Driven Jaynes–Cummings model: bounds on ⟨σz⟩

A doublet (σz = ±1, σ₊ = σ₋† = |↑⟩⟨↓|) couples to an untruncated oscillator a. In units of a's quantum,
H = a†a + 0.1σz + 0.8(aσ₊ + a†σ₋) + 1.5(σ₊ + σ₋).
Enclose ⟨σz⟩ in the lowest of the states that H connects to |0,↓⟩ (no quanta).

Bounds are rounded outwards (lower ones down, upper ones up), and pivots are rounded down. Widths come from the printed numbers.

aσ₊ annihilates |0,↓⟩, and σ₊ and a†σ₋ alternately generate |0,↓⟩, |0,↑⟩, |1,↓⟩, |1,↑⟩, |2,↓⟩, …. In this chain d(n) = ⟨n|H|n⟩ and β(n) = ⟨n−1|H|n⟩², counting sites from 0.
|j,↓⟩: d(2j) = j − 0.1, β(2j) = 0.64j.
|j,↑⟩: d(2j+1) = j + 0.1, β(2j+1) = 2.25.
Thus d = −0.1, 0.1, 0.9, 1.1, 1.9, 2.1, 2.9, 3.1, … and β = 0, 2.25, 0.64, 2.25, 1.28, 2.25, 1.92, 2.25, ….

The lowest state is a trial state for H + εσz, whose lowest level therefore obeys E(ε) ≤ E(0) + ε⟨σz⟩. So E(0) is needed from above, and E(±ε) from below. The state ψ = (47, −50, 24, −15, 6, −3, 1) has Σψ² = 5556 and Σdψ² = −220.9 + 250 + 518.4 + 247.5 + 68.4 + 18.9 + 2.9 = 885.2, and the links subtract 2(2350√2.25 + 1200√0.64 + 360√2.25 + 90√1.28 + 18√2.25 + 3√1.92) ≥ 10315.96, so ⟨H⟩ ≤ (885.2 − 10315.96)/5556 ≤ −1.6974. Its own value of σz, (−2209 + 2500 − 576 + 225 − 36 + 9 − 1)/5556 ≈ −0.0158, is no bound.

For ε = 0.05, d(2j) = j − 0.15 and d(2j+1) = j + 0.15. For any weight q > 0, a link can lower the energy by at most qψ(n)² + (β/q)ψ(n−1)², by a completed square. So H ≥ diag R, with R(n) = d(n) − q(n) − β(n+1)/q(n+1) and q(0) = 0. The weights q(2j) = 0.8j and q(2j+1) = 2.5 give
R(2j) = j − 0.15 − 0.8j − 0.9 = 0.2j − 1.05,
R(2j+1) = j + 0.15 − 2.5 − 0.8 = j − 3.15.
Beyond site 6, R(n) ≥ R(8) = −0.25 ≥ x = −1.6993, so there the pivots of H − x, eliminated inwards by p(n) = d(n) − x − β(n+1)/p(n+1), are at least q(n). From q(7) = 2.5, rounding down:
p(6): 4.5493 − 2.25/2.5 → 3.6493
p(5): 3.8493 − 1.92/3.6493 → 3.3231
p(4): 3.5493 − 2.25/3.3231 → 2.8722
p(3): 2.8493 − 1.28/2.8722 → 2.4036
p(2): 2.5493 − 2.25/2.4036 → 1.6132
p(1): 1.8493 − 0.64/1.6132 → 1.4525
p(0): 1.5493 − 2.25/1.4525 → 0.0002
All are positive, so E(0.05) ≥ −1.6993.

For ε = −0.05, d(2j) = j − 0.05 and d(2j+1) = j + 0.05. The same q gives R(2j) = 0.2j − 0.95 and R(2j+1) = j − 3.25. Beyond site 6, R(n) ≥ R(7) = −0.25 ≥ x = −1.6978, and from q(7) = 2.5:
p(6): 4.6478 − 2.25/2.5 → 3.7478
p(5): 3.7478 − 1.92/3.7478 → 3.2354
p(4): 3.6478 − 2.25/3.2354 → 2.9523
p(3): 2.7478 − 1.28/2.9523 → 2.3142
p(2): 2.6478 − 2.25/2.3142 → 1.6755
p(1): 1.7478 − 0.64/1.6755 → 1.3658
p(0): 1.6478 − 2.25/1.3658 → 0.0004
So E(−0.05) ≥ −1.6978.

Hence ⟨σz⟩ ≥ (−1.6993 + 1.6974)/0.05 = −0.038 and ⟨σz⟩ ≤ (−1.6974 + 1.6978)/0.05 = 0.008. With more digits in the energies:
last site kept | ε | lower | upper | width/range of σz
3 | ±0.1 | −0.38 | 0.39 | 0.39
3 | ±0.01 | −3.48 | 3.49 | 3.5
3 | ±0.001 | −34.8 | 34.8 | 35
6 | ±0.1 | −0.045 | 0.014 | 0.030
6 | ±0.01 | −0.032 | 0.001 | 0.017
6 | ±0.001 | −0.15 | 0.12 | 0.14
11 | ±0.1 | −0.044 | 0.013 | 0.029
11 | ±0.01 | −0.0182 | −0.0125 | 0.0029
11 | ±0.001 | −0.01568 | −0.01510 | 2.9e-4

The curvature −E″(0) ≈ 0.56 adds about 0.56|ε| to the width at small ε, while errors in the energies are divided by |ε|. From the row with last site 11 and ε = ±0.001, −0.01568 ≤ ⟨σz⟩ ≤ −0.01510.